13 repelling beads joined by 16 springs

Classical beads a to m move in a plane. Each of the springs ab, af, bc, bf, cd, de, dg, ef, gh, hi, hm, ij, jk, jl, kl, lm has the energy r²/2, and each of the 78 pairs of beads adds −ln r, r being their distance. Springs can cross. Enclose the lowest energy E₀.

Bounds are rounded outwards (lower ones down, upper ones up), the best c down, and energies in other dimensions up. Unless stated otherwise, gaps come from the printed bounds.

For any w > 0, −ln r ≥ m(w) − wr²/2 with m = (1 + ln w)/2, and equality at w = 1/r². Giving each pair a weight w leaves Σ m(w) plus a quadratic form in the positions, with the matrix Ω = L − L(w), where L is the springs' graph Laplacian and L(w) that of the weights. So Ω ⪰ 0 proves E₀ ≥ Σ m(w).

Equal weights. The degrees are 2, 3, 2, 3, 2, 3, 2, 3, 2, 3, 2, 3, 2, and det(λ − L) = λ(λ − 2)(λ² − 6λ + 7)²(λ³ − 9λ² + 23λ − 13)(λ⁴ − 9λ³ + 25λ² − 21λ + 2). Its lowest nonzero root, 0.10878, must cover the eigenvalue 13w of L(w), so w = 0.008367 (rounded down) and E₀ ≥ −147.56.

Paths. There are 16, 19, 10, 10, 10, 8, 4, 1 pairs at graph distances D = 1, 2, 3, 4, 5, 6, 7, 8. Try w = c/D². By Cauchy–Schwarz a pair's r² is at most D times the sum of r² along a shortest path, so it loads each spring there by c/D, shared equally among such paths. The loads, divided by c, are
dg gh: 1 + 3/2 + 6/3 + 9/4 + 10/5 + 8/6 + 4/7 + 1/8 = 10.7798
cd de hi hm: 1 + 3/2 + (5/2)/3 + (7/2)/4 + (9/2)/5 + 4/6 + 2/7 + (1/2)/8 = 6.1232
bc ef ij lm: 1 + 3/2 + (3/2)/3 + (3/2)/4 + (5/2)/5 + 3/6 + 2/7 + (1/2)/8 = 4.7232
ab af jk kl: 1 + 1/2 + (1/2)/3 + (1/2)/4 + (1/2)/5 + 1/6 + 1/7 + (1/2)/8 = 2.2637
bf jl: 1 + 2/2 = 2
Loads up to 1 keep Ω ⪰ 0, so c ≈ 0.09277. The unrounded c gives m ≈ −0.6888, −1.3820, −1.7874, −2.0751, −2.2983, −2.4806, −2.6347, −2.7683 and E₀ ≥ −132.04. Testing Ω directly allows c = 0.1358, for −117.18.

Free weights. E is convex in the Gram matrix of the beads, so its minimum in 12 dimensions is easy to find, and its unrounded distances give the best w, here rounded down.
pairs | D | r | w | m | r in 2D
ab af jk kl | 1 | 1.386 | 0.52 | 0.1730 | 1.39
bc ef ij lm | 1 | 2.172 | 0.211 | −0.2779 | 2.17
bf jl | 1 | 1.122 | 0.794 | 0.3847 | 1.12
cd de hi hm | 1 | 2.311 | 0.187 | −0.3383 | 2.31
dg gh | 1 | 3.712 | 0.0725 | −0.8121 | 3.71
ac ae ik km | 2 | 3.525 | 0.0804 | −0.7604 | 3.52
bd df hj hl | 2 | 4.336 | 0.0531 | −0.9678 | 4.34
be cf il jm | 2 | 2.576 | 0.15 | −0.4486 | 2.58
ce im | 2 | 1.709 | 0.342 | −0.0365 | 1.71
cg eg gi gm | 2 | 5.921 | 0.0285 | −1.2789 | 5.92
dh | 2 | 7.424 | 0.0181 | −1.5059 | 7.42
ad hk | 3 | 5.567 | 0.0322 | −1.2179 | 5.57
bg fg gj gl | 3 | 8.031 | 0.0155 | −1.5835 | 8.03
ch di dm eh | 3 | 9.610 | 0.0108 | −1.7641 | 9.61
ag gk | 4 | 9.279 | 0.0116 | −1.7284 | 9.28
bh dj dl fh | 4 | 11.737 | 0.00725 | −1.9634 | 11.74
ci cm ei em | 4 | 11.781 | 0.0072 | −1.9668 | 11.72–11.84
ah dk | 5 | 12.992 | 0.00592 | −2.0647 | 12.99
bi bm cj cl ej el fi fm | 5 | 13.909 | 0.00516 | −2.1334 | 13.87–13.94
ai am ck ek | 6 | 15.163 | 0.00434 | −2.2199 | 15.16
bj bl fj fl | 6 | 16.043 | 0.00388 | −2.2760 | 16.02–16.06
aj al bk fk | 7 | 17.300 | 0.00334 | −2.3509 | 17.30
ak | 8 | 18.559 | 0.0029 | −2.4215 | 18.56
Ω has the diagonal 0.731, 1.228, 0.961, 2.355, 0.961, 1.228, 1.656, 2.355, 0.961, 1.228, 0.731, 1.228, 0.961, and exact elimination finds only the positive pivots 0.731, 0.913, 0.358, 0.750, 0.157, 0.02, 0.388, 0.650, 0.373, 0.08, 0.05, 0.02. So E₀ ≥ −104.039. Weights of 14 digits (0.01 s) give −103.97570, and with the best of 150 descents in 2D,
−103.97570 ≤ E₀ ≤ −103.97552.

Relative to the spring energy, which the virial theorem fixes at 39, the gap is 112% with equal weights, 72% with paths, 34% with the best c and 0.00046% with free weights. The relaxed optimum spans 3 dimensions (numerically), with Σx² = 594, 2.09, 2.09 along its principal axes. The trial has Σx² = 594, 4.18. Of the gap, from unrounded values, under 0.1% is the quadratic form Ω, and the tangents lose over 99.9%, led by the rows of ci (66.8%), bi (29.6%) and bj (3.6%). The best energies found in 1D (−100.2428) and in 3D (−103.9756) obey the same bound.